Two unequal rooms joined by one door

The hard box 0 < x < 5, 0 < y < 4 has a thin hard wall at x = 3, open for 1 < y < 2. Bound the lowest levels of the continuum −∇².

Bounds, including those on the lowest level's shift, are rounded outwards (lower ones down, upper ones up). Gaps, percentages and the shift come from the printed numbers.

Without the wall, the first levels are 41π²/400 = 1.012 and 89π²/400 = 2.196. With the door shut, the first is 25π²/144 = 1.713473. At energy E, the mode sin qy with q = mπ/4 has κ = √(q² − E), and with unit value at the wall and zero at both ends, its slope drops there by D = κ(coth 3κ + coth 2κ).

Weinstein's method lowers the levels by relaxing ψ = 0 on the wall to the single condition ∫gψ dy = 0. Take g = 2 on (0, 0.75), 9 on (0.75, 1), 12 on (2, 2.25) and 3 on (2.25, 4), so that G = ∫g sin qy dy = [2 + 7 cos(3q/4) − 9 cos(q) + 12 cos(2q) − 9 cos(9q/4) − 3 cos(4q)]/q. At E = 1.61:

m | κ | D | G | G²/D ≤
1 | 0.99657i | −6.959 | 7.910 | −8.990
2 | 0.9260 | 1.906 | −1.277 | 0.856
3 | 1.9854 | 3.972 | 2.121 | 1.133
4 | 2.874 | 5.748 | 2.765 | 1.331
5 | 3.7163 | 7.433 | 3.051 | 1.253
6 | 4.5383 | 9.077 | −3.400 | 1.274
7 | 5.3494 | 10.699 | −2.5610 | 0.614
8 | 6.154 | 12.31 | 0.318 | 0.009
9 | 6.954 | 13.91 | 1.606 | 0.186
10 | 7.751 | 15.50 | −1.270 | 0.105

The later terms add at most 1.533, for a total of at most −0.696. A negative total means that the constraint removes the one level below E, so λ₁ ≥ 1.61. From above, let ψ solve −∇²ψ = Eψ in each room. Across the door it is piecewise linear, with 0 at the ends and 1 at 1.5. Its transform is F = [−2 sin(q) + 4 sin(3q/2) − 2 sin(2q)]/q². At E = 1.67:

m | κ | D | F | F²D ≤
1 | 1.026231i | −16.830 | 0.45603 | −3.500
2 | 0.8930 | 1.846 | 0.336 | 0.209
3 | 1.970 | 3.942 | −0.1702 | 0.115
4 | 2.8635 | 5.727 | −0.4053 | 0.941
5 | 3.7083 | 7.417 | −0.137 | 0.140
6 | 4.5317 | 9.063 | 0.2174 | 0.429
7 | 5.344 | 10.69 | 0.2352 | 0.592
9 | 6.949 | 13.90 | −0.1423 | 0.282
10 | 7.747 | 15.49 | −0.078 | 0.095
11 | 8.542 | 17.08 | 0.028 | 0.014

The modes that the table skips have F = 0. The later terms add at most 0.125, for a total of at most −0.558. This has the sign of ∫|∇ψ|² − Eψ², so λ₁ ≤ 1.67. With several functions of each kind the sums become matrices, whose negative eigenvalues count the levels. The first row below starts afresh, with a constant g on each piece of wall and a single hat function in each door, and later rows subdivide these, most finely near the wall's tips.

functions g, ψ | λ₁ | λ₂ | λ₃ | λ₄ | λ₁'s gap/shift | time
2, 1 | 1.53 to 1.67 | 2.56 to 2.91 | 3.499 to 3.542 | 4.29 to 4.69 | 189% | 0.1 s
7, 3 | 1.628 to 1.650 | 2.796 to 2.862 | 3.524 to 3.536 | 4.549 to 4.629 | 30% | 0.1 s
13, 7 | 1.6365 to 1.6419 | 2.820 to 2.838 | 3.530 to 3.533 | 4.579 to 4.600 | 7.3% | 0.2 s
27, 17 | 1.63902 to 1.63944 | 2.828 to 2.830 | 3.532 to 3.533 | 4.588 to 4.591 | 0.57% | 0.2 s

The shift of λ₁ from the shut room is 0.07403 to 0.07446, and the table divides by the first. That is 11% of what removing the wall would give, with 25% of it open.